Lower bounds from spin-reflection positivity for a 12-site piece of the triangular lattice in the attractive Hubbard model

The sites, with one orbital each, lie on a triangular grid:

 1   2   3   4   5
   6   7       8
     9  10  11
          12

The 19 nearest-neighbour bonds are 1–2–3–4–5, 6–7, 9–10–11–12, 1–6, 2–6, 2–7, 3–7, 4–8, 5–8, 6–9, 7–9, 7–10, 8–11 and 10–12. The Hamiltonian is H = −t Σ hᵢⱼ + U Σ nᵢ↑nᵢ↓, where hᵢⱼ = Σσ (c†ᵢσ cⱼσ + h.c.) hops along a bond. Here t = −1 and U = −8, so energies are in units of |t|.

E(N) is the lowest energy of this finite lattice model with N electrons. We certify E(6) and its even neighbours.

Bounds are rounded outwards (lower ones down, upper ones up), unless marked ≈. Differences and percentages come from the printed numbers, and errors marked < are rounded up.

Every multiplet of 6 electrons has a state with three of each spin. Its amplitudes form a 220×220 matrix W, indexed by the up and down occupations a and b. H acts as L(W) = TW + WT + D∘W, where T is the one-body operator for three spinless fermions, ∘ multiplies entries and D(a, b) = −8a·b. So D is minus a Gram matrix.

Replacing a Hermitian W by |W| can't raise that term and changes no other, so some lowest state has W₀ ⪰ 0 (Lieb). If W ≻ 0 and L(W) ⪰ eW, then E(6) tr(W₀W) = tr(W₀L(W)) ≥ e tr(W₀W). This matrix form of Barta's bound needs only 220×220 factorizations for 48,400 amplitudes. The one-electron levels are −2.1817, −1.7265, −1.6180, −1.5546, −1, −0.8082, −0.4768, 0.6180, 0.8096, 2.0193, 2.3629 and 3.5561. W = 1 has L(W) = 2T − 24, so the lowest three give e ≈ 2×(−5.5262) − 24 = −35.0524. The best determinant found gives −26.41365 and a converged Lanczos vector −27.51481. Errors below are measured from the latter, as shares of the correlation energy between the two, 1.10116.

The matrix exp(−βT) is a number-projected BCS state, and multiplying its entries by exp(−gD), a Gutzwiller factor, keeps it positive. With tr W² = 1 and δ = 10⁻⁷ added to the diagonal, the largest e and the Rayleigh quotient bracket E(6) (a dash is below −100):

β | g = 0 | g = 0.05 | g = 0.1 | g = 0.2 | g = 0.3
0.1 | [−31.4, −26.2] | [−32.5, −25.6] | [−33.3, −25.2] | [−34.2, −24.5] | [−34.7, −24.2]
0.2 | [−28.9, −27.11] | [−30.4, −26.68] | [−31.7, −26.0] | [−33.4, −25.0] | [−34.3, −24.4]
0.3 | [−46, −27.02] | [−28.8, −27.14] | [−30.4, −26.63] | [−32.7, −25.4] | [−33.9, −24.6]
0.5 | [–, −25.8] | [−35.7, −27.17] | [−28.7, −27.19] | [−31.5, −25.9] | [−33.3, −25.0]
1 | [–, −23.1] | [−53, −26.0] | [−32.4, −27.16] | [−30.1, −26.56] | [−32.3, −25.3]
2 | [–, −20.8] | [−64, −24.3] | [−39, −26.3] | [−31.9, −26.67] | [−31.9, −25.5]

The best lower bound here, at β = 0.5 and g = 0.1, errs by 108%, and the best upper bound, at the same point, by 29%. Lanczos vectors grown from W = 1 needn't be positive, so δ is tuned for their lower bounds.

steps | least eigenvalue of W | δ | E(6) ≥ | error | E(6) ≤ | error
4 | 5×10⁻⁴ | 0.03 | −28.98 | 133% | −27.211 | 28%
8 | −0.02 | 0.03 | −29.42 | 173% | −27.435 | 7.2%
12 | −0.002 | 0.03 | −30.85 | 303% | −27.496 | 1.7%
16 | 0.001 | 0.003 | −28.90 | 126% | −27.5110 | 0.35%
24 | 0.001 | 3×10⁻⁴ | −27.75 | 21% | −27.51456 | 0.023%
32 | 6×10⁻⁴ | 10⁻⁴ | −27.599 | 7.6% | −27.51480 | 0.00091%
48 | 5×10⁻⁴ | 10⁻⁵ | −27.5206 | 0.53% | −27.51481 | <0.0010%

After 144 Lanczos steps, W's eigenvalues begin 0.346, 0.281, 0.249, 0.212 and 0.204. With δ = 10⁻⁹ it proves −27.51482 ≤ E(6) ≤ −27.51481, in 0.5 s. Other sectors go the same way.

N | size of W | free electrons | E(N) ≥ | E(N) ≤ | E(N) − E(N − 2)
2 | 12 | −4.3634 | −9.3610 | −9.3609 | –
4 | 66 | −7.8164 | −18.5000 | −18.4999 | [−9.1391, −9.1389]
6 | 220 | −11.0524 | −27.5149 | −27.5148 | [−9.0150, −9.0148]
8 | 495 | −14.1616 | −36.3585 | −36.3584 | [−8.8437, −8.8435]
10 | 792 | −16.1616 | −45.0075 | −45.0074 | [−8.6491, −8.6489]

So at N = 6 the next pair costs 0.1711 to 0.1715 more than the last, against 0.1268 for free electrons.